Testing a bound from the variance for a linear rotor in an axial field

(a) A linear rotor has H = L² + V with V = −cos θ − (1/2) cos²θ, in units of its rotational constant. E₀ is its lowest energy. The ground state has no node, so work among functions of θ alone. Here ∇²ψ = ψ″ + ψ′ cot θ, with weight sin θ. With c = cos θ ∈ [−1, 1], V = −c²/2 − c. The state ψ = 1 + c/2 has mean energy η and variance σ². Let C = η − σ²/2, which is Temple's formula with the free problem's first spacing. Prove or refute the claim E₀ ≥ C.
(b) As in (a), with V = −cos θ − cos²θ (which becomes −c² − c).
(c) As in (a), with V = −cos θ − 4 cos²θ (which becomes −4c² − c).

Bounds are rounded outwards (lower ones down, upper ones up), energy variances are rounded up, and in the proof C is rounded towards E₀. Gaps and percentages come from the rounded numbers as printed.

(a) For ψ = 1 + c/2, Hψ = −c³/4 − c². Averaging over the normalized measure, ⟨cⁿ⁺²⟩/⟨cⁿ⟩ = (n + 1)/(n + 3) and odd moments vanish, so ⟨c²⟩ = 1/3, ⟨c⁴⟩ = 1/5 and ⟨c⁶⟩ = 1/7. Then
  ‖ψ‖² = ⟨c²/4 + c + 1⟩ = 1/12 + 1 = 13/12
  (ψ, Hψ) = ⟨−c⁴/8 − 3c³/4 − c²⟩ = −1/40 − 1/3 = −43/120
  ‖Hψ‖² = ⟨c⁶/16 + c⁵/2 + c⁴⟩ = 1/112 + 1/5 = 117/560
so η = (−43/120)/(13/12) = −43/130 and σ² = (117/560)/(13/12) − (43/130)² < 0.0835. Exactly, σ² = 2468/29575, so C = −43/130 − (2468/29575)/2 < −0.3724. Temple's inequality would need a proof that the rest of the spectrum in this sector lies above −43/130 + 2 = 217/130.

For real W(θ), integrating ‖ψ′ + Wψ‖² by parts gives H = A†A + U, with A = d/dθ + W and U = V + div W − W², where div W = W′ + W cot θ. As A†A ≥ 0, E₀ ≥ inf U, and a number lies under U if the difference can be written with no negative term. With W = (bc + a) sin θ, U = b²c⁴ + 2abc³ + (a² − b² + 3b − 1/2)c² + (−2ab + 2a − 1)c − a² − b, and inf U is largest near a = 0.508 and b = 0.0770. For W = (3c/40 + 1/2) sin θ,
  div W = 9c²/40 + c − 3/40 and W² = −9c⁴/1600 − 3c³/40 − 391c²/1600 + 3c/40 + 1/4
  U = 9c⁴/1600 + 3c³/40 − 49c²/1600 − 3c/40 − 13/40
  U + 221/600 = (c − 2/3)²(c + 1)(9c/1600 + 123/1600) + (11/1200)(1 − c) ≥ 0
so E₀ ≥ −221/600 > −0.3684. That exceeds C, so the claim is true here. From above, E₀ ≤ η.

So −0.3684 ≤ E₀ ≤ −0.3307, a gap of 3.3% of the zero-point energy (1.16). Numerically (uncertified) E₀ ≈ −0.34465. On the same scale the lower bound misses it by 2.0%, and the upper by 1.2%. C ≈ −0.37249 lies below the numerical E₀ by 2.4% of that scale. The next level in this sector is near 1.81, against η ≈ −0.331.

(b) For ψ = 1 + c/2, (H + 1)ψ = −c³/2 − 3c²/2 + c/2 + 1. Averaging over the normalized measure, ⟨cⁿ⁺²⟩/⟨cⁿ⟩ = (n + 1)/(n + 3) and odd moments vanish, so ⟨c²⟩ = 1/3, ⟨c⁴⟩ = 1/5 and ⟨c⁶⟩ = 1/7. Then
  ‖ψ‖² = ⟨c²/4 + c + 1⟩ = 1/12 + 1 = 13/12
  (ψ, (H + 1)ψ) = ⟨−c⁴/4 − 5c³/4 − 5c²/4 + c + 1⟩ = −1/20 − 5/12 + 1 = 8/15
  ‖(H + 1)ψ‖² = ⟨c⁶/4 + 3c⁵/2 + 7c⁴/4 − 5c³/2 − 11c²/4 + c + 1⟩ = 1/28 + 7/20 − 11/12 + 1 = 197/420
so η = −1 + (8/15)/(13/12) = −33/65 and σ² = (197/420)/(13/12) − (32/65)² < 0.191. Exactly, σ² = 5637/29575, so C = −33/65 − (5637/29575)/2 < −0.602. Temple's inequality would need a proof that the rest of the spectrum in this sector lies above −33/65 + 2 = 97/65.

With W = (kc² + bc + a) sin θ, U = k²c⁶ + 2bkc⁵ + (2ak + b² − k²)c⁴ + (2ab − 2bk + 4k)c³ + (a² − 2ak − b² + 3b − 1)c² + (−2ab + 2a − 2k − 1)c − a² − b, and inf U is largest near a = 0.560, b = 0.228 and k = −0.0601. For W = (−c²/15 + 7c/30 + 17/30) sin θ,
  div W = −4c³/15 + 7c²/10 + 19c/15 − 7/30 and W² = −c⁶/225 + 7c⁵/225 + 23c⁴/900 − 133c³/450 − 77c²/225 + 119c/450 + 289/900
  U = c⁶/225 − 7c⁵/225 − 23c⁴/900 + 13c³/450 + 19c²/450 + c/450 − 499/900
  U + 14/25 = c²(c + 5/6)²[(1 − c)(23/675 − c/225) + 1/675] + c²(71/4050 − 22c/6075) + (c/450 + 1/180) ≥ 0
so E₀ ≥ −14/25 = −0.56. That exceeds C, so the claim is true here. From above, E₀ ≤ η.

So −0.560 ≤ E₀ ≤ −0.507, a gap of 3.6% of the zero-point energy (1.46). Numerically (uncertified) E₀ ≈ −0.5411. On the same scale the lower bound misses it by 1.3%, and the upper by 2.3%. C ≈ −0.6030 lies below the numerical E₀ by 4.2% of that scale. The next level in this sector is near 1.52, against η ≈ −0.508.

(c) For ψ = 1 + c/2, (H + 2)ψ = −2c³ − 9c²/2 + c + 2. Averaging over the normalized measure, ⟨cⁿ⁺²⟩/⟨cⁿ⟩ = (n + 1)/(n + 3) and odd moments vanish, so ⟨c²⟩ = 1/3, ⟨c⁴⟩ = 1/5 and ⟨c⁶⟩ = 1/7. Then
  ‖ψ‖² = ⟨c²/4 + c + 1⟩ = 1/12 + 1 = 13/12
  (ψ, (H + 2)ψ) = ⟨−c⁴ − 17c³/4 − 4c² + 2c + 2⟩ = −1/5 − 4/3 + 2 = 7/15
  ‖(H + 2)ψ‖² = ⟨4c⁶ + 18c⁵ + 65c⁴/4 − 17c³ − 17c² + 4c + 4⟩ = 4/7 + 13/4 − 17/3 + 4 = 181/84
so η = −2 + (7/15)/(13/12) = −102/65 and σ² = (181/84)/(13/12) − (28/65)² < 1.81. Exactly, σ² = 53337/29575, so C = −102/65 − (53337/29575)/2 < −2.470. Temple's inequality would need a proof that the rest of the spectrum in this sector lies above −102/65 + 2 = 28/65.

With W = (bc + a) sin θ, U = b²c⁴ + 2abc³ + (a² − b² + 3b − 4)c² + (−2ab + 2a − 1)c − a² − b, and inf U is largest near a = 0.591 and b = 0.985. For W = (c + 1/2) sin θ,
  div W = 3c² + c − 1 and W² = −c⁴ − c³ + 3c²/4 + c + 1/4
  U = c⁴ + c³ − 7c²/4 − c − 5/4
  U + 9/4 = c⁴ + c³ − 7c²/4 − c + 1 = (c² + c/2 − 1)² ≥ 0
so E₀ ≥ −9/4 = −2.25. That exceeds C, so the claim is true here.

Upper bound. The mean energy of any trial state is at least E₀. Take ψ = 1 + c, so that ψ′ = −sin θ. Averaging over the normalized measure, ⟨cⁿ⁺²⟩/⟨cⁿ⟩ = (n + 1)/(n + 3) and odd moments vanish, so ⟨c²⟩ = 1/3 and ⟨c⁴⟩ = 1/5. Then
  norm = ⟨c² + 2c + 1⟩ = 1/3 + 1 = 4/3
  kinetic = ⟨−c² + 1⟩ = −1/3 + 1 = 2/3
  potential = ⟨−4c⁴ − 9c³ − 6c² − c⟩ = −4/5 − 2 = −14/5
and E₀ ≤ (2/3 − 14/5)/(4/3) = −8/5 = −1.6.

A more flexible state does better. Take ψ = 1 + c + c², so that ψ′ = (−2c − 1) sin θ. With ⟨c⁶⟩ = 1/7 as well,
  norm = ⟨c⁴ + 2c³ + 3c² + 2c + 1⟩ = 1/5 + 1 + 1 = 11/5
  kinetic = ⟨−4c⁴ − 4c³ + 3c² + 4c + 1⟩ = −4/5 + 1 + 1 = 6/5
  potential = ⟨−4c⁶ − 9c⁵ − 14c⁴ − 11c³ − 6c² − c⟩ = −4/7 − 14/5 − 2 = −188/35
and E₀ ≤ (6/5 − 188/35)/(11/5) = −146/77 < −1.896.

So −2.250 ≤ E₀ ≤ −1.896, a gap of 12% of the zero-point energy (3.07). Numerically (uncertified) E₀ ≈ −1.9292. On the same scale the lower bound misses it by 10%, and the upper bounds −1.600 and −1.896 by 11% and 1.1%. C ≈ −2.4710 lies below the numerical E₀ by 18% of that scale. The next level in this sector is near −0.212, against η ≈ −1.57.